Bounds from closed walks for the mass-imbalanced Hubbard model on a chain with four-rings, hexagons and six sites per cell at n = 1

Spin-½ electrons move on an infinite one-dimensional lattice with sites A, B, C, D, E and F in each cell. Each cell's bonds, with the far end's cell offset in brackets, are of four types:
  α: A–B, F–D(1)
  β: A–D, F–B(1)
  γ: B–C, B–E, C–D, D–E
  δ: B–F, D–A(1)
Coordination numbers are 3 for A and F, 5 for B and D, and 2 for C and E.

  H = Σ_bonds [−t↑ T↑_ij − t↓ T↓_ij] + Σ_sites U d_i,

with T↑_ij = c†_i↑ c_j↑ + h.c., T↓_ij = c†_i↓ c_j↓ + h.c., n_i = n_i↑ + n_i↓ and d_i = n_i↑ n_i↓. Here t↑ = 1, t↓ = 0.8 and U = 2. There is n = 1 electron per site, with any magnetization, and e is the ground-state energy per site. What do closed walks prove about e and ⟨d⟩?

Bounds are rounded outwards (lower ones down, upper ones up). Gaps come from the printed bounds, as does the percentage after “at least”, which is rounded down.

The Langer–Mattis bound. The lattice is bipartite, with A, C, E and F on one side and B and D on the other, so averaging over particle–hole conjugation makes every ⟨n_iσ⟩ = ½. Then b_iσ = (2n_i,−σ − 1)c_iσ has {b, b†} = 1 and ⟨{c, b†}⟩ = 0, so c and b obey Pauli's principle as two orbitals would. Since d = (c†b + b†c)/4 + n_σ/2, H is quadratic in them apart from U/4 per site, and a level ε of the spin-up hopping matrix gives the block [[ε, 5/18], [5/18, 0]] for spin up and 0.8 times that for spin down, with U shared in the ratio of the hoppings. Filling the negative levels gives
  e ≥ 0.5 − avg √(0.81ε² + 0.25),
where avg is the mean over that matrix's spectrum. The Fermi sea of the mean hopping in a staggered magnetic field ±Δ has ⟨d_i⟩ = ¼ − m_i², m_i being its staggered shift of ⟨n_i↑⟩. With |U|m² ≥ 2Δm − Δ²/|U|,
  e ≤ 0.5 + Δ²/2 − avg √(0.81ε² + Δ²).

At wave number k the levels solve ε⁶ − (10 + 4 cos k)ε⁴ + (9 + 4 cos k)ε² = 0. Let w count the walks of j steps to each site. Then Σw², averaged over the start, is M_2j = avg ε^2j.
  From A (and likewise F), by j:
    1: 1 on D(−1), B, D. Σw² = 3.
    2: 3 on A; 2 on F(−1), C, E; 1 on F(−2), A(−1), C(−1), E(−1), F, A(1). Σw² = 27.
    3: 10 on B, D; 7 on D(−1); 6 on B(−1); 2 on B(1), D(1); 1 on B(−2), D(−2). Σw² = 295.
    4: 27 on A; 26 on F(−1); 20 on C, E; 14 on F(−2), A(−1), F, A(1); 13 on C(−1), E(−1); 4 on C(1), E(1); 2 on F(−3), A(−2), C(−2), E(−2), F(1), A(2). Σw² = 3383.
    5: 107 on B, D; 81 on D(−1); 80 on B(−1); 38 on B(1), D(1); 22 on B(−2), D(−2); 4 on B(2), D(2); 2 on B(−3), D(−3). Σw² = 39755.
  From B (and likewise D), by j:
    1: 1 on F(−1), A, C, E, F. Σw² = 5.
    2: 5 on B; 4 on D; 1 on B(−1), D(−1), B(1), D(1). Σw² = 45.
    3: 10 on F(−1), A; 9 on C, E; 7 on F; 6 on A(1); 2 on F(−2), A(−1), C(−1), E(−1), C(1), E(1); 1 on F(1), A(2). Σw² = 473.
    4: 45 on B; 44 on D; 18 on B(−1), D(−1), B(1), D(1); 2 on B(−2), D(−2), B(2), D(2). Σw² = 5273.
    5: 107 on F(−1), A; 89 on C, E; 81 on F; 80 on A(1); 38 on F(−2), A(−1); 36 on C(−1), E(−1), C(1), E(1); 22 on F(1), A(2); 4 on F(−3), A(−2), C(−2), E(−2), C(2), E(2); 2 on F(2), A(3). Σw² = 60845.
  From C (and likewise E), by j:
    1: 1 on B, D. Σw² = 2.
    2: 2 on F(−1), A, C, E; 1 on F, A(1). Σw² = 18.
    3: 9 on B, D; 2 on B(−1), D(−1), B(1), D(1). Σw² = 178.
    4: 20 on F(−1), A; 18 on C, E; 13 on F, A(1); 4 on F(−2), A(−1), C(−1), E(−1), C(1), E(1); 2 on F(1), A(2). Σw² = 1890.
    5: 89 on B, D; 36 on B(−1), D(−1), B(1), D(1); 4 on B(−2), D(−2), B(2), D(2). Σw² = 21090.
    6: 214 on F(−1), A; 178 on C, E; 161 on F, A(1); 76 on F(−2), A(−1); 72 on C(−1), E(−1), C(1), E(1); 44 on F(1), A(2); 8 on F(−3), A(−2), C(−2), E(−2), C(2), E(2); 4 on F(2), A(3). Σw² = 243378.
Carried on to j = 6, this gives M_2 = (2 × 3 + 2 × 5 + 2 × 2)/6 = 10/3, M_4 = (2 × 27 + 2 × 45 + 2 × 18)/6 = 30, M_6 = (2 × 295 + 2 × 473 + 2 × 178)/6 = 946/3, M_8 = (2 × 3383 + 2 × 5273 + 2 × 1890)/6 = 10546/3, M_10 = 121690/3 and M_12 = 478894.

In x = ε², the square root has negative even derivatives and positive odd ones. So Gauss's quadrature overestimates its mean, and Radau's, with an extra node at x = 0, underestimates it.
  One Gauss node, at M_2: e ≥ 0.5 − √(0.81 × 10/3 + 0.25) ≥ −1.2176.
  One Radau node, at M_4/M_2 = 9 with weight M_2²/M_4 = 10/27, and Δ = 0.7: 0.5 + 0.245 − (17/27) × 0.7 − (10/27)√(0.81 × 9 + 0.49) gives e ≤ −0.7288.
More nodes are zeros of the orthogonal polynomials P_(j+1) = εP_j − a_j P_(j−1), with a_j = 10/3, 17/3, 2.4, 301/85, 19528/5117, ≈2.4433. Numbers marked ≈ are rounded from exact fractions, which the later steps use. Each sum is of weight × square root, and its bound is certified from unrounded values.
  Gauss, to M_6: 5x² − 57x + 40 = 0 at 0.75126 and 10.64874; 0.73912 × 0.92656 + 0.26088 × 2.97917 ≈ 1.46204, so e ≥ −0.9621.
  Radau, to M_8, Δ = 0.65: 85x² − 1270x + 3389 = 0 at 3.47821 and 11.46297; 0.50330 × 0.65000 + 0.29561 × 1.79996 + 0.20109 × 3.11569 ≈ 1.48577, so e ≤ −0.7745.
  Gauss, to M_10: 5117x³ − 95982x² + 426637x − 156224 = 0 at 0.401700, 6.308960 and 12.046815; 0.651497 × 0.758536 + 0.196367 × 2.315223 + 0.152136 × 3.163530 ≈ 1.430104, so e ≥ −0.9302.
  Radau, to M_12, Δ = 0.6: 2441x³ − 51751x² + 292631x − 312313 = 0 at 1.383800, 7.517061 and 12.299876; 0.383198 × 0.600000 + 0.313249 × 1.216913 + 0.174333 × 2.539453 + 0.129220 × 3.212927 ≈ 1.469000, so e ≤ −0.7890.
Walks of 16 steps give −0.9227 ≤ e ≤ −0.7915, and of 24 steps give −0.9143 ≤ e ≤ −0.7917, and of 32 steps give −0.9141 ≤ e ≤ −0.7917, in <0.1 s. By Radau's rule the lower formula is at most −0.9140.

Anderson's bound instead spreads one cell of H − μN over equivalent terms of an operator h on the sites B0 F0 B1 C1 D1 E1, numbered from 1, and takes its lowest level over all particle numbers. Sites are named by position, so B1 is site B of cell 1. The best weights, at μ = 1, round to
  h = −1.6 T↓_25 − 1.6 T↓_23 − 1.6(T↓_34 + T↓_36)/2 − 1.6(T↓_45 + T↓_56)/2 − 1.6 T↓_12 − 2 T↑_25 − 2 T↑_23 − 2(T↑_34 + T↑_36)/2 − 2(T↑_45 + T↑_56)/2 − 2 T↑_12 + 4 d_2 + 2.82 d_1 + 0.59 d_3 + 0.59 d_5 + 4(d_4 + d_6)/2 − 2 n_2 − 1.41 n_1 − 0.29 n_3 − 0.3 n_5 − 2(n_4 + n_6)/2.
With 0, 1, 2, … electrons the lowest levels are about 0.00, −5.14, −8.72, −10.64, −11.91, −12.44, −12.614, −12.44, −11.91, −10.64, −8.72, −5.14, 0.00. The proved minimum gives e ≥ [−12.6138 + 1 × 6]/6 = −1.1023.
Below, U varies, and the best bounds' gap is relative to |upper bound|.
U | Langer–Mattis | cluster | upper bound | gap
0.5 | −1.1089 | −1.3613 | −1.0791 | 2.8%
1 | −1.0371 | −1.2650 | −0.9751 | 6.4%
2 | −0.9141 | −1.1023 | −0.7917 | 15%
4 | −0.7321 | −0.8516 | −0.5441 | 35%
8 | −0.5119 | −0.5475 | −0.3158 | 62%
The cluster is better in no row. At large U the two formulas tend to −5.4/|U| and −2.7/|U|.

At U = 2, a matrix-product state of bond dimension 100 improves the upper bound to −0.8452, so at least 43% of the gap between the two 32-step bounds lies on the upper side. Thus −0.9141 ≤ e ≤ −0.8452. The lower bound comes from walks of 32 steps, by a separate certificate that is not shown. Since e is concave in U with slope ⟨d⟩, the chord to U = 4 gives ⟨d⟩ ≥ (−0.7321 + 0.8452)/2 ≥ 0.056, and that to U = 0 gives ⟨d⟩ ≤ (−0.8452 + 1.1896)/2 ≤ 0.173. The bound −1.1896 at U = 0 is from the same Gauss rule. Uncertified, the lower formula's slope is 0.110, and the best trial state has 0.146.